Low levels of a cored Dehnen halo, bounded by tangent power laws

In the continuum in three dimensions, H = −½∇² + V(r) (ħ = 1, unit mass), with V(r) = −15(1 + 2r)/(1 + r)². A level (n,ℓ) has n radial nodes and angular momentum ℓ. Bound (0,0), (0,1), (1,0), (1,1), (0,3), (2,0), (0,4), (1,3) and (3,0), with errors relative to each level's binding energy.

Bounds are rounded outwards (lower ones down, upper ones up). Errors and gaps come from the printed numbers.

Here V′ = 30r/(1 + r)³ is positive, and V″ = −30(2r − 1)/(1 + r)⁴. If V is a convex function of h(r), each tangent c + a h lies below V and bounds every level from below, by min–max. Concavity gives upper bounds. Any contact radius t is valid. The tables round the best t, and give the tangent's a and c, the level in the potential a h, and the bound that results. Errors are measured from the middle of the node count's intervals, in the last table.

For h = −1/r, rV″ + 2V′ = 90r/(1 + r)⁴ is positive, so V is convex in h. Then a = 30t³/(1 + t)³ and c = −15(1 + 3t)/(1 + t)³. The Coulomb levels give E ≥ c − 0.5a²/N², with N = n + ℓ + 1. This is best where t³V′ = 30t⁴/(1 + t)³ equals N².
level | N | t | a | c | level of a h | lower | error
(0,0) | 1 | 0.61 | 1.6317 | −10.172 | −1.331 | −11.51 | 8.0%
(0,1) | 2 | 1.03 | 3.919 | −7.334 | −1.920 | −9.26 | 6.0%
(1,0) | 2 | 1.03 | 3.919 | −7.334 | −1.920 | −9.26 | 20%
(1,1) | 3 | 1.45 | 6.219 | −5.457 | −2.149 | −7.61 | 16%
(0,3) | 4 | 1.9 | 8.437 | −4.121 | −2.224 | −6.35 | 3.9%
(2,0) | 3 | 1.45 | 6.219 | −5.457 | −2.149 | −7.61 | 29%
(0,4) | 5 | 2.4 | 10.552 | −3.129 | −2.227 | −5.36 | 3.2%
(1,3) | 5 | 2.4 | 10.552 | −3.129 | −2.227 | −5.36 | 10%
(3,0) | 4 | 1.9 | 8.437 | −4.121 | −2.224 | −6.35 | 35%

For h = r², rV″ − V′ = −90r²/(1 + r)⁴ is negative, so V is concave in h. Then a = 15/(1 + t)³ and c = −15(1 + 3t + 3t²)/(1 + t)³. The oscillator gives E ≤ c + M√(0.5a), with M = 4n + 2ℓ + 3. This is best where t³V′ = 30t⁴/(1 + t)³ equals 0.25M².
level | M | t | a | c | level of a h | upper | error
(0,0) | 3 | 0.82 | 2.488 | −13.628 | 3.346 | −10.28 | 3.5%
(0,1) | 5 | 1.23 | 1.353 | −12.483 | 4.112 | −8.37 | 4.2%
(1,0) | 7 | 1.67 | 0.7881 | −11.330 | 4.394 | −6.93 | 9.9%
(1,1) | 9 | 2.1 | 0.5035 | −10.337 | 4.516 | −5.82 | 11%
(0,3) | 9 | 2.1 | 0.5035 | −10.337 | 4.516 | −5.82 | 4.8%
(2,0) | 11 | 2.6 | 0.3215 | −9.349 | 4.410 | −4.93 | 16%
(0,4) | 11 | 2.6 | 0.3215 | −9.349 | 4.410 | −4.93 | 5.1%
(1,3) | 13 | 3.2 | 0.20246 | −8.3657 | 4.1362 | −4.22 | 13%
(3,0) | 15 | 3.8 | 0.1356 | −7.558 | 3.906 | −3.65 | 22%

A validated node count gives the true levels. They are shown with the gap between the best bounds above, the uncertified mean radius, and the local power 1 + rV″/V′ there:
level | E between | envelope gap | ⟨r⟩ | power
(0,0) | −10.653 and −10.652 | 12% | 0.797 | 0.67
(0,1) | −8.734 and −8.733 | 10% | 1.22 | 0.35
(1,0) | −7.693 and −7.692 | 30% | 1.60 | 0.15
(1,1) | −6.576 and −6.575 | 27% | 2.05 | −0.02
(0,3) | −6.114 and −6.113 | 8.7% | 2.11 | −0.04
(2,0) | −5.903 and −5.902 | 45% | 2.48 | −0.14
(0,4) | −5.194 and −5.193 | 8.3% | 2.61 | −0.17
(1,3) | −4.861 and −4.860 | 23% | 3.05 | −0.26
(3,0) | −4.701 and −4.700 | 57% | 3.44 | −0.32

Of the eight steps between these levels in order of energy, the envelopes prove (0,0) < (0,1). Convexity in −1/r itself (Baumgartner–Grosse–Martin) puts (1,0) above (0,1), (2,0) above (1,1) and (1,3) above (0,4), in fact by 1.0, 0.67 and 0.33. Concavity in r² puts (1,1) below (0,3), in fact by 0.46.